The order of the levels of a power plus a logarithm

In the continuum in three dimensions, H = −∇² + V(r) (ħ = 1, mass ½), with V(r) = r + 15 ln r. A level's label starts with its number of radial nodes plus one. In what order do the lowest levels come, and how short a proof does each step have?

Bounds are rounded outwards (lower ones down, upper ones up), and each staircase's heights away from the curve that it bounds, sometimes with an extra margin. Gaps between levels come from the printed numbers.

At a fixed energy ε, w = √r times the radial function obeys w″ = Qw in the variable ln r, with Q = (ℓ + ½)² + r²(V − ε). By Sturm's theorem its zeros count the sector's levels below ε, and raising Q can only remove zeros. So a staircase above Q can prove that one level is below ε, and a staircase below Q that the next is above. The table lists consecutive levels from a validated integration, with the running number of states, not counting spin. It then gives the uncertified kinetic energy, the gap to the next level, between the middles of their intervals and relative to the lower one's kinetic energy, a separating ε, and the fewest steps found for the two staircases, with at most 60 each and round radii.

level | E between | states | ⟨T⟩ | gap | ε | steps
1s | −4.143 and −4.142 | 1 | 7.75 | 120% | 2 | 5 + 3
1p | 5.166 and 5.167 | 4 | 7.92 | 42% | 7 | 9 + 15
2s | 8.531 and 8.532 | 5 | 8.06 | 32% | 10 | 19 + 6
1d | 11.101 and 11.102 | 10 | 8.09 | 29% | 12.3 | 10 + 15
2p | 13.434 and 13.435 | 13 | 8.22 | 25% | 14.9 | 14 + 9
1f | 15.513 and 15.514 | 20 | 8.26 | 3.3% | – | none found
3s | 15.783 and 15.784 | 21 | 8.35 | 18% | 16.6 | 39 + 19
2d | 17.327 and 17.328 | 26 | 8.39 | 21% | 18.5 | 14 + 8
1g | 19.053 and 19.054 | 35 | 8.43 | – | – | –

Two of these pairs of staircases are written out below. On a step of height ±k², let a be k times its length in ln r. Then y = w′/w becomes k(y + k tanh a)/(k + y tanh a) for +k², and k(y − k tan a)/(k + y tan a) for −k². A finite first step starts w at y = k, and the last step adds a zero if it's entered with y < −k. A wall is an infinitely high step, which starts w at zero or ends the count. Each row gives the radius where a step ends, its height (proved in interval arithmetic), a, the new y and the zeros so far. The proof itself uses unrounded a and y.

For 1p < 7, Q = 2.25 − 7r² + r³ + 15r² ln r, and a staircase above Q must give at least one zero:
r | height | a | y | zeros
0.265 | 2.26 | – | 1.503 | 0
0.4 | 0.38 | 0.2538 | 1.031 | 0
0.52 | −1 | 0.2624 | 0.5974 | 0
0.65 | −2.15 | 0.3272 | 0.08764 | 0
1.1 | −3.15 | 0.9337 | −2.166 | 0
1.3 | −0.73 | 0.1427 | −3.601 | 0
1.6 | 6.48 | 0.5286 | −7.520 | 0
2.3 | 43.48 | 2.393 | 8.516 | 1
∞ | wall | – | – | 1

For 2s > 7, Q = 0.25 − 7r² + r³ + 15r² ln r, and a staircase below Q must give at most one zero:
r | height | a | y | zeros
0.04 | 0.16 | – | 0.4000 | 0
0.075 | −0.01 | 0.06286 | 0.3145 | 0
0.105 | −0.2 | 0.1505 | 0.2229 | 0
0.14 | −0.47 | 0.1972 | 0.08070 | 0
0.175 | −0.76 | 0.1945 | −0.08943 | 0
0.22 | −1.18 | 0.2486 | −0.3730 | 0
0.27 | −1.68 | 0.2654 | −0.7869 | 0
0.33 | −2.29 | 0.3037 | −1.507 | 0
0.43 | −3.31 | 0.4816 | −4.332 | 0
1.15 | −5.98 | 2.406 | −0.8129 | 1
1.3 | −4.72 | 0.2664 | −1.566 | 1
1.45 | −2.74 | 0.1808 | −2.258 | 1
1.65 | 0.29 | 0.06958 | −3.134 | 1
1.95 | 6.13 | 0.4136 | −4.291 | 1
∞ | 19.13 | – | k ≈ 4.374 | 1

For 2s < 10, Q = 0.25 − 10r² + r³ + 15r² ln r, and a staircase above Q must give at least two zeros:
r | height | a | y | zeros
0.073 | 0.26 | – | 0.5099 | 0
0.11 | −0.01 | 0.04100 | 0.4183 | 0
0.15 | −0.27 | 0.1612 | 0.2952 | 0
0.185 | −0.61 | 0.1638 | 0.1563 | 0
0.22 | −0.95 | 0.1689 | −0.009591 | 0
0.265 | −1.32 | 0.2138 | −0.2595 | 0
0.31 | −1.83 | 0.2122 | −0.5747 | 0
0.36 | −2.36 | 0.2297 | −1.023 | 0
0.43 | −2.98 | 0.3067 | −1.933 | 0
0.75 | −3.86 | 1.093 | 6.364 | 1
0.92 | −7.38 | 0.5550 | 1.908 | 1
1.2 | −8.48 | 0.7737 | −0.5712 | 1
1.35 | −7.31 | 0.3185 | −1.572 | 1
1.5 | −5.19 | 0.2400 | −2.562 | 1
1.65 | −2.03 | 0.1358 | −3.655 | 1
1.85 | 3.94 | 0.2271 | −5.455 | 1
2.1 | 14.5 | 0.4827 | −10.48 | 1
2.85 | 69.78 | 2.551 | 9.306 | 2
∞ | wall | – | – | 2

For 1d > 10, Q = 6.25 − 10r² + r³ + 15r² ln r, and a staircase below Q must give no zeros:
r | height | a | y | zeros
0.45 | 1.89 | – | 1.375 | 0
0.61 | −0.01 | 0.03042 | 0.9671 | 0
0.77 | −1.55 | 0.2900 | 0.4835 | 0
1.55 | −2.82 | 1.175 | −2.092 | 0
1.95 | 1.74 | 0.3028 | −3.194 | 0
∞ | 13.73 | – | k ≈ 3.705 | 0